Lower bounds from smaller clusters, for charges (−1, −1, −1, −1, +4) of masses (3, 3, 3, 3, 1) in a plane

Five point charges move in a continuous plane, with H = Σ pᵢ²/2mᵢ + Σᵢ<ⱼ qᵢqⱼ/rᵢⱼ and ħ = 1. Particles 1 to 5 have charges −1, −1, −1, −1, +4 and masses 3, 3, 3, 3, 1. E is the bottom of the spectrum, at zero total momentum. No exclusion principle is imposed, as if identical particles were bosons or all had different internal states. Labels such as 15 name groups of particles. Bound E by splitting H.

Bounds are rounded outwards (lower ones down, upper ones up). Gaps, and percentages of them, come from the printed numbers.

If H is split into pieces, E is at least the sum of their ground energies. An attraction −g/r with kinetic energy νk²/2, where the momentum k is conjugate to the separation, has the ground energy −2g²/ν. An isolated pair has ν = 1/mᵢ + 1/mⱼ:
attracting pairs | g | ν | energy alone
15, 25, 35, 45 | 4 | 4/3 | −24

Drop the repulsions (12, 13, 14, 23, 24, 34) and divide each particle's kinetic energy equally among its attractions. Rounded down, the pairs get ν₁₅ = ν₂₅ = ν₃₅ = ν₄₅ = 7/12, so E ≥ −2[4 × 16/(7/12)] ≥ −219.43. Tuning the shares was found to gain under 1%.

At zero total momentum p₁ can be eliminated, and any combination Σcₙpₙ with cⱼ − cᵢ = 1 (and c₁ = 0) is conjugate to the separation of i and j. A semidefinite program picks
k₁₅ = 0.606p₂ + 0.606p₃ + 0.606p₄ + p₅, ν₁₅ = 0.907
k₂₅ = −0.606p₂ + 0.394p₅, ν₂₅ = 0.907
k₃₅ = −0.606p₃ + 0.394p₅, ν₃₅ = 0.907
k₄₅ = −0.606p₄ + 0.394p₅, ν₄₅ = 0.907
To three decimals, Σνk² is 0.666p₂² + 0.666p₃² + 0.666p₄² + 1.329p₅² + 0.666p₂·p₃ + 0.666p₂·p₄ + 0.666p₂·p₅ + 0.666p₃·p₄ + 0.666p₃·p₅ + 0.666p₄·p₅, and twice the kinetic energy is 0.667p₂² + 0.667p₃² + 0.667p₄² + 1.333p₅² + 0.667p₂·p₃ + 0.667p₂·p₄ + 0.667p₂·p₅ + 0.667p₃·p₄ + 0.667p₃·p₅ + 0.667p₄·p₅. Unrounded, the latter minus the former is positive semidefinite. So E ≥ −2[4 × 16/0.907] ≥ −141.13.

A triple can also keep part of a repulsion. Each takes a positive part of the kinetic form, which fixes its three ν (rounded here, with their shares of the isolated values; the rest of each is spent in triples that lack that pair). Its energy is at least inf (hφ)/φ for its Hamiltonian h and any φ > 0 (Barta). Here log φ is a polynomial of 255 terms in compactified distances, and Bernstein expansions verify the infimum. With optimized shares:
125 (and likewise 135, 145, 235, 245, 345): potential −(4/3)/r₁₅ − (4/3)/r₂₅ + 1/r₁₂, with ν₁₅ = 0.3763 (28%), ν₂₅ = 0.3763 (28%), ν₁₂ = 0.1187 (18%). Its pair 15 alone would have −9.449, and the triple is above −13.061.
So E ≥ −6 × 13.061 ≥ −78.37.

From above, 300 correlated Gaussians give E ≤ −70.27, in ball arithmetic. Relative to that energy:
pieces | E ≥ | gap | seconds
pairs, equal shares | −219.43 | 212% | –
pairs, mixed momenta | −141.13 | 101% | 0.02
triples | −78.37 | 12% | 58
Thus −78.37 ≤ E ≤ −70.27, from the row for triples. Triples close 89% of the gap that pairs leave.

The rest is uncertified. The triples' own trial energies add up to −77.72, so up to about 8.0% of their gap comes from bounding them, and the rest from the splitting. With the repulsions dropped, the best triples would give about −136. In the Gaussian state the repulsion is 44.4 (12, 13, 14, 23, 24, 34), or 63% of the pairs' gap of 70.86.

The relaxations' optimal ⟨1/r⟩, beside the Gaussian state's:
pairs | coupling | pairs' optimum | triples' optimum | Gaussians
12, 13, 14, 23, 24, 34 | +1 | dropped | 6.3 | 7.40
15, 25, 35, 45 | −4 | 17.6 | 12 | 11.6